Moment hierarchy for the spin-1/2 Heisenberg model on a 1/7-depleted body-centred cubic lattice, J = (1, 1, 1, 1)

Spins 1/2 sit on an infinite body-centred cubic lattice with 1/7 of its sites removed. Its 3D cell has six sites (A1 to A6), and A3(1,0,0) is A3 shifted by (1,0,0) cells. Each cell's 21 bonds form four symmetry classes:
class 1, J₁ = 1: A1–A3(1,0,0), A2–A6(−1,−1,−1), A4–A5 (making dimers)
class 2, J₂ = 1: A1–A2, A1–A4, A2–A5(0,−1,−1), A3–A5(0,0,−1), A3–A6, A4–A6(0,−1,0) (making hexagons)
class 3, J₃ = 1: A1–A5(1,0,0), A1–A6, A2–A3, A2–A4(0,0,−1), A3–A4(−1,0,−1), A5–A6 (making chains)
class 4, J₄ = 1: A1–A1(1,0,0), A2–A2(1,0,0), A3–A3(1,0,0), A4–A4(1,0,0), A5–A5(1,0,0), A6–A6(1,0,0) (making chains)
H = Σ J Sᵢ·Sⱼ counts each bond once, with ħ = 1. Bound the ground-state energy per site, e.

Bounds and proved ranges are rounded outwards (lower ends down, upper ends up), and a tiny safety margin can shift even round values. Gaps and percentages come from the printed numbers.

Let c₁, c₂, c₃, c₄ be the means of ⟨S·S⟩ over each class. Then e = 0.5 c₁ + c₂ + c₃ + c₄. Squares give a first bound. Their four-spin terms cancel by S×S = iS, and an unbonded pair is given its extreme S·S.
Let S be A1's spin, and L₁ the spin of A3(1,0,0), L₂ the sum over A2, A4, L₃ the sum over A5(1,0,0), A6 and L₄ the sum over A1(1,0,0), A1(−1,0,0). For U = −4.5 S − 0.5 L₁ − 0.5 L₂ − 0.5 L₃ − 0.5 L₄ + iS×(L₁ + L₂ + L₃ + L₄) and V = 2.3 + S·(L₁ + L₂ + L₃ + L₄),
  0 ≤ U†·U + V² = 20.4775 + 16.1 S·L₁ + 16.1 S·L₂ + 16.1 S·L₃ + 16.1 S·L₄ + L₁² + 2L₁·L₂ + 2L₁·L₃ + 2L₁·L₄ + L₂² + 2L₂·L₃ + 2L₂·L₄ + L₃² + 2L₃·L₄ + L₄².
On average S·L₁ = c₁, S·L₂ = 2c₂, S·L₃ = 2c₃, S·L₄ = 2c₄, L₁² = 0.75, L₁·L₂ ≤ 0.5, L₁·L₃ ≤ 0.5, L₁·L₄ ≤ 0.5, L₂² ≤ 2, L₂·L₃ ≤ 1, L₂·L₄ ≤ 1, L₃² ≤ 2, L₃·L₄ ≤ 1 and L₄² ≤ 2, so 16.1 c₁ + 32.2 c₂ + 32.2 c₃ + 32.2 c₄ ≥ −36.2275.
Multiplying by 0.03106 gives e ≥ −1.12523 + R, with the remainder R = −0.00007 c₁ − 0.00014 c₂ − 0.00014 c₃ − 0.00014 c₄ (rounded away from zero). Since c₁ ≤ 1/4, c₂ ≤ 1/4, c₃ ≤ 1/4 and c₄ ≤ 1/4, R ≥ −0.00013. So e ≥ −1.1254.

Any state bounds e from above. These repeat a unit along the given cell vectors, perhaps with commuting or disjoint gates on top, so that interval arithmetic can evaluate them on the infinite lattice.
optimized unit | repeated by | e ≤
twelve unentangled spins | (2,0,0) (1,1,0) (0,1,1) | −0.875 + 10⁻⁶
twelve spins with 42 commuting gates exp(−iθSᶻSᶻ), one a bond, in local axes | (2,0,0) (1,1,0) (0,1,1) | −1.0085
one 16-site and one 8-site cluster | (3,1,0) (1,0,1) (0,1,1) | −0.9506
one 16-site and one 8-site cluster joined by six 4-site gates | (3,1,0) (1,0,1) (0,1,1) | −0.9872

The matrix ⟨P†Q⟩ over any list of operators is positive semidefinite in every state. A ground state averaged over symmetries keeps its energy, so entries can be equated under translations and 6 point operations, and many vanish or coincide by spin symmetries and time reversal. Optimizing over the remaining entries, or moments, is a semidefinite program, whose dual certificate is verified in interval arithmetic. The list is centred on A1, with 1 included, and reach is the sum of an operator's sites' distances from the centre, in bonds. For example, with A1, A3(1,0,0), A2 as sites 0 to 2, the matrix's real part, summed over components, includes
P \ Q | S₀ | S₁ | S₂ | iS₀×S₁ | iS₀×S₂
S₀ | 3/4 | c₁ | c₂ | −c₁ | −c₂
S₁ | c₁ | 3/4 | ⟨S₁·S₂⟩ | c₁ | 0
S₂ | c₂ | ⟨S₁·S₂⟩ | 3/4 | 0 | c₂
iS₀×S₁ | −c₁ | c₁ | 0 | 3/8 − (1/2)c₁ | (1/2)⟨S₁·S₂⟩
iS₀×S₂ | −c₂ | 0 | c₂ | (1/2)⟨S₁·S₂⟩ | 3/8 − (1/2)c₂

rung | operators added (how many) | moments | e ≥ | relative gap to −1.0085 | uncertified c₁, c₂, c₃, c₄ | seconds
1 | Sᵢ to reach 1 (8) | 16 | −2.6251 | 160% | −0.750, −0.750, −0.750, −0.750 | <0.1
2 | Sᵢ to reach 2 (29) | 88 | −2.6251 | 160% | −0.750, −0.750, −0.750, −0.750 | <0.1
3 | Sᵢ·Sⱼ on bonds to reach 1 (7) | 88 | −1.6457 | 63% | −0.470, −0.470, −0.470, −0.470 | <0.1
4 | Sᵢ×Sⱼ on bonds to reach 1 (7) | 88 | −1.1321 | 12% | −0.323, −0.324, −0.323, −0.323 | <0.1
5 | rank-2 SᵢSⱼ on bonds to reach 1 (7) | 88 | −1.1321 | 12% | −0.323, −0.324, −0.323, −0.323 | <0.1
6 | products of spins two steps apart to reach 2 (126) | 1276 | −1.0829 | 7.4% | −0.310, −0.307, −0.312, −0.309 | 0.6
7 | three-spin products to reach 2 (84) | 1276 | −1.0829 | 7.4% | −0.310, −0.307, −0.312, −0.309 | 1
8 | Sᵢ·Sⱼ on bonds to reach 3 (49) | 2459 | −1.0828 | 7.4% | −0.310, −0.307, −0.312, −0.309 | 4
Rank 2 is the symmetric traceless part of the tensor product, and pairs two steps apart get all three products. Three-spin products live on connected triples, as Sᵢ(Sⱼ·Sₖ) and Sᵢ·(Sⱼ×Sₖ). The levels of a seven-arm star require c₁ + 2c₂ + 2c₃ + 2c₄ ≥ −2.25, but rungs 1, 2, 3, 4 and 5 have −5.250, −5.250, −3.290, −2.263 and −2.263. Rung 6 has −2.166.

Starting from rung 7's −1.0829, each group of operators is either dropped or extended by one shell:
operators | e ≥ if dropped | next reach (how many) | moments | e ≥ if extended
Sᵢ | −1.0829 | not run | – | –
Sᵢ·Sⱼ on bonds | −1.0829 | 3 (49) | 2459 | −1.0828
Sᵢ×Sⱼ on bonds | −1.0829 | not run | – | –
rank-2 SᵢSⱼ on bonds | −1.0829 | not run | – | –
products of spins two steps apart | −1.1251 | not run | – | –
three-spin products | −1.0829 | not run | – | –
Dropping products of spins two steps apart costs most, 0.0422 or 57% of that rung's gap. Adding Sᵢ·Sⱼ on bonds gained 0.9794 at first, but none of that is lost by dropping them now.

Rung 8 raises the −1.1254 worked out above to −1.0828, with a separate certificate that isn't printed. So −1.0828 ≤ e ≤ −1.0085, which is 0.1335 to 0.2078 below the unentangled state's −0.875. Quantum Monte Carlo on 960 sites at temperature 1/40 gives an uncertified −1.0291 ± 0.0001, 72% of the way from the lower bound to the upper. Minimizing and maximizing a mean under rung 7 and e ≤ −1.0085 bounds it too.
symmetry-averaged mean | rung 8, uncertified | best trial state | proved range
c₁ | −0.310 | −0.288 | −0.483 to −0.129
c₂ | −0.307 | −0.288 | −0.406 to −0.176
c₃ | −0.312 | −0.288 | not run
c₄ | −0.309 | −0.288 | −0.408 to −0.179
S·S on A1–A3 (2 steps) | 0.235 | not run | ≥ 0.111
S·S on A1–A5 (2 steps) | 0.236 | not run | ≥ 0.127
S·S on A1–A3(−1,0,0) (3 steps) | −0.234 | not run | −0.475 to 0.187
S·S on A1–A3(0,−1,0) (3 steps) | −0.277 | not run | not run
S·S on A1–A3(1,−1,0) (4 steps) | 0.229 | not run | not run

At other values of J₄, rung 7 and a state with commuting gates, its repeating unit and angles chosen afresh for each row, give these bounds, beside the rung's uncertified means:
J₄ | e ≥ | e ≤ | relative gap | c₁ | c₂ | c₃ | c₄ | S·S on A1–A3
0.25 | −0.8800 | −0.8146 | 8.0% | −0.33 | −0.33 | −0.33 | −0.22 | 0.23
0.5 | −0.9403 | −0.8738 | 7.6% | −0.32 | −0.32 | −0.33 | −0.26 | 0.23
0.75 | −1.0084 | −0.9387 | 7.4% | −0.32 | −0.32 | −0.32 | −0.29 | 0.23
1.25 | −1.1628 | −1.0825 | 7.4% | −0.30 | −0.30 | −0.30 | −0.33 | 0.23
1.5 | −1.2473 | −1.1603 | 7.5% | −0.29 | −0.29 | −0.29 | −0.35 | 0.23
2 | −1.4280 | −1.3249 | 7.8% | −0.27 | −0.27 | −0.27 | −0.37 | 0.22